An exciton in a spherical nanocrystal

An electron (1) and a hole (2) have the mass ratio m₂/m₁ = 7. In excitonic units, without image forces, H = −0.4375∇₁² − 0.0625∇₂² − 1/r₁₂, in the continuum ball r < 0.25, with ψ = 0 at its wall. Enclose E, the lowest L = 0 level.

Bounds are rounded outwards (lower ones, floors and orbital energies down, and upper ones and Ritz values up). Gaps and differences come from the printed numbers.

With T₁ and T₂ the kinetic terms, 0.1T₁ + 0.005T₂ − 1/r₁₂ is hydrogen-like with 1/μ = 0.088125, so it's at least −μ/2 ≥ −5.7. The rest, with 0.9T₁ and 0.995T₂, has independent particles. Their orbitals, bounded by local energies and named as in hydrogen, put floors under the first levels. The last column is an estimate from above, from the largest basis below.
level | orbitals | their energies | floor | Ritz value
1 | 1s 1s | 62.1, 9.8 | 66.2 | 71.7
2 | 1s 2s | 62.1, 39.2 | 95.6 | 101.4
3 | 2p 2p | 127.2, 20.0 | 141.5 | 150.7
4 | 1s 3s | 62.1, 88.3 | 144.7 | 154.0
5 | 2p 3p | 127.2, 59.3 | 180.8 | 193.6
Given a floor ρ under level 2, Temple's inequality is E ≥ ⟨H⟩ − variance/(ρ − ⟨H⟩) for ⟨H⟩ < ρ. Lehmann's method optimizes it, and can use any later floor that exceeds the previous level's Ritz value, as at levels 2, 3 and 5.

Let x₁, x₂ and x₁₂ be the distances in units of the radius. Trial functions are (1 − x₁)(1 − x₂) times a polynomial Q in them.
Q = 1 has, in the unit ball, ⟨−½∇₁²⟩ = 5, ⟨−½∇₂²⟩ = 5 and ⟨1/x₁₂⟩ = 25/14. In H these count 14, 2 and −4 times. So ⟨H⟩ ≈ 70.00 + 10.00 − 7.14, and E ≤ 72.9. With variance 1028, Temple subtracts 1028/22.74: E ≥ 27.6, which is weaker than level 1's floor.
Q = 4 − x₁₂ has ⟨−½∇₁²⟩ = 2937/584, ⟨−½∇₂²⟩ = 2937/584 and ⟨1/x₁₂⟩ = 29485/15184. So ⟨H⟩ ≈ 70.41 + 10.06 − 7.77, and E ≤ 72.7. With variance 801.1, Temple subtracts 801.1/22.9: E ≥ 37.7, which is weaker than level 1's floor.
Q = 21 + 27x₁ + 21x₂ − 8x₁₂ − 22x₁² − 4x₁x₂ − 25x₂² − 2x₁x₁₂ + 4x₂x₁₂ + 2x₁₂² has ⟨−½∇₁²⟩ ≈ 4.94317, ⟨−½∇₂²⟩ ≈ 4.96796 and ⟨1/x₁₂⟩ ≈ 1.87638. So ⟨H⟩ ≈ 69.20 + 9.94 − 7.51, and E ≤ 71.7. With variance 7.264, Temple subtracts 7.264/23.97: E ≥ 71.3.

All Q up to a given degree, with gaps relative to ⟨1/r₁₂⟩ ≈ 7.52:
degree | functions | level whose floor is used | Lehmann lower | Ritz upper | relative gap | seconds, given the integrals
0 | 1 | 2 | 27 | 72.9 | 6.1 | 0.007
1 | 4 | 3 | 57 | 72.49 | 2.1 | 0.01
2 | 10 | 2 | 71.45 | 71.6338 | 0.024 | 0.02
3 | 20 | 3 | 71.596 | 71.6289 | 0.0044 | 0.02
4 | 35 | 5 | 71.62661 | 71.626878 | 3.6e-5 | 0.02
5 | 56 | 5 | 71.626791 | 71.6268463 | 7.4e-6 | 0.02
7 | 120 | 5 | 71.6268394 | 71.62684309 | 4.9e-7 | 0.03
9 | 220 | 5 | 71.62684237 | 71.62684299 | 8.2e-8 | 0.07
The first of these printed bounds to beat the floor 66.2 is at degree 2.

At degree 5, keeping only some powers of x₁₂, with the best Ritz value standing for E:
powers | functions | Lehmann | Ritz | E − Lehmann | Ritz − E
0 only | 21 | 71.40 | 71.74 | 0.23 | 0.11
0, 2, 4 | 34 | 71.50 | 71.641 | 0.13 | 0.014
0, 1 | 36 | 71.617 | 71.6301 | 0.0098 | 0.0033

The best function's kinetic energies are 69.20 and 9.947 (uncertified). First-order theory gives π²/0.125 − 1.78607/0.25 ≈ 71.813, which misses a correlation energy of 0.19. As the radius varies:
radius | lower | upper
0.15 | 207.234 | 207.235
0.2 | 114.255 | 114.256
0.25 | 71.626 | 71.627
0.3 | 48.690 | 48.691